Flux 0 or π in the attractive Hubbard model on the two-leg ladder

Spin-½ electrons move on an infinite one-dimensional lattice with sites A and B in each cell. Each cell's bonds, with the far end's cell offset in brackets, are of two types:
  α (legs): A–A(1), B–B(1), with t = 1
  β (rungs): A–B, with t = 2
Each site has three bonds.

  H = −Σ_bonds t T_ij + Σ_sites U d_i,

with T_ij = Σ_σ (c†_iσ c_jσ + h.c.), n_i = n_i↑ + n_i↓ and d_i = n_i↑ n_i↓. Here U = −4. In a second model t has the opposite sign on A–A(1) and A–B, in every cell. Which has the lower ground-state energy per site e, at n = 1/4, 1/2, 3/4, 1 and 5/4 electrons per site?

Bounds are rounded outwards (lower ones down, upper ones up), and a tiny safety margin can shift even round values. Gaps come from the printed numbers.

Only the product of signs around a ring matters. The mean diagonal element of the k-th power of the matrix −t_ij sums closed walks of k steps. For k = 2 to 6 it is 6, 0, 70, 0 and 924 in the first model, and 6, 0, 38, 0 and 252 in the second, so rings of four sites tell them apart.

Lower bounds come from Anderson's argument. In a symmetry-averaged state equivalent terms have equal means, so one cell of H − μ Σ n_i has the same mean as any cluster operator h with the same total coefficient for each type of term. That mean is at least the lowest level of h over all particle numbers. All sites are equivalent. In the second model the symmetries may change signs of c, so within a type a hopping on a reversed bond counts with a minus sign. The coefficients are optimized on the sites A0 B0 A1 B1, and then on A0 B0 A1 B1 A2 B2 A3 B3, there with T_ij and S_i·S_j allowed on further pairs (S_i the spin at i), in 6 s a point. Sites are named by position, so B1 is site B of cell 1. Upper bounds are from matrix-product states of bond dimension up to 56. The gap between the two is given relative to the energy that the upper bound gains over uncorrelated sites, filled at random so as to minimize just the on-site terms.

For the first model at n = 3/4, with sites numbered from 1 as listed, the coefficients on four sites, at μ = −2.143, round to
  h = −2(T_13 + T_24)/2 − 2(T_12 + T_34)/2 − 8(d_1 + d_2 + d_3 + d_4)/4 + 4.286(n_1 + n_2 + n_3 + n_4)/4.
With 0, 1, 2, … electrons the lowest levels are about 0.00, −0.93, −2.543, −1.99, −2.542, −1.85, −2.26, −0.50, 0.57. The proved minimum gives e ≥ [−2.5429 − 2.143 × 1.5]/2 ≥ −2.879.

For the second, the coefficients on four sites, at μ = −3.924, round to
  h = T_13 − T_24 + 2(T_12 + T_34)/2 − 4(d_1 + d_3)/2 − 4(d_2 + d_4)/2 + 3.924(n_1 + n_3)/2 + 3.924(n_2 + n_4)/2.
The levels are about 0.00, 0.55, −0.076, 0.43, −0.076, 2.36, 3.77, 6.32, 7.70. The proved minimum gives e ≥ [−0.0761 − 3.924 × 1.5]/2 ≥ −2.982.

The table's other lower bounds, including all those on 8 sites, come from separate certificates that are not shown. Unless stated otherwise, what follows uses the better lower bound in each row.
n | model | lower bound, 4 sites | lower bound, 8 sites | upper bound | uncorrelated sites | gap
1/4 | first | −1.172 | −1.109 | −1.065 | −0.500 | 7.8%
1/4 | second | −1.001 | −0.938 | −0.920 | −0.500 | 4.3%
1/2 | first | −2.343 | −2.058 | −1.992 | −1.000 | 6.7%
1/2 | second | −2.001 | −1.862 | −1.826 | −1.000 | 4.4%
3/4 | first | −2.879 | −2.734 | −2.691 | −1.500 | 3.6%
3/4 | second | −2.982 | −2.764 | −2.715 | −1.500 | 4.0%
1 | first | −3.415 | −3.286 | −3.273 | −2.000 | 1.0%
1 | second | −3.962 | −3.604 | −3.590 | −2.000 | 0.88%
5/4 | first | −3.879 | −3.734 | −3.691 | −2.500 | 3.6%
5/4 | second | −3.982 | −3.764 | −3.715 | −2.500 | 4.0%

The second energy minus the first lies, at
  n = 1/4: between −0.938 + 1.065 = 0.127 and −0.920 + 1.109 = 0.189, so the first model is lower.
  n = 1/2: between −1.862 + 1.992 = 0.13 and −1.826 + 2.058 = 0.232, so the first model is lower.
  n = 3/4: between −2.764 + 2.691 = −0.073 and −2.715 + 2.734 = 0.019, so these bounds do not decide. The trial energies differ by −0.024.
  n = 1: between −3.604 + 3.273 = −0.331 and −3.590 + 3.286 = −0.304, so the second model is lower.
  n = 5/4: between −3.764 + 3.691 = −0.073 and −3.715 + 3.734 = 0.019, so these bounds do not decide. The trial energies differ by −0.024.
The 4-site bounds already decide n = 1/4 and 1. By continuity the two energies cross between n = 1/2 and 1.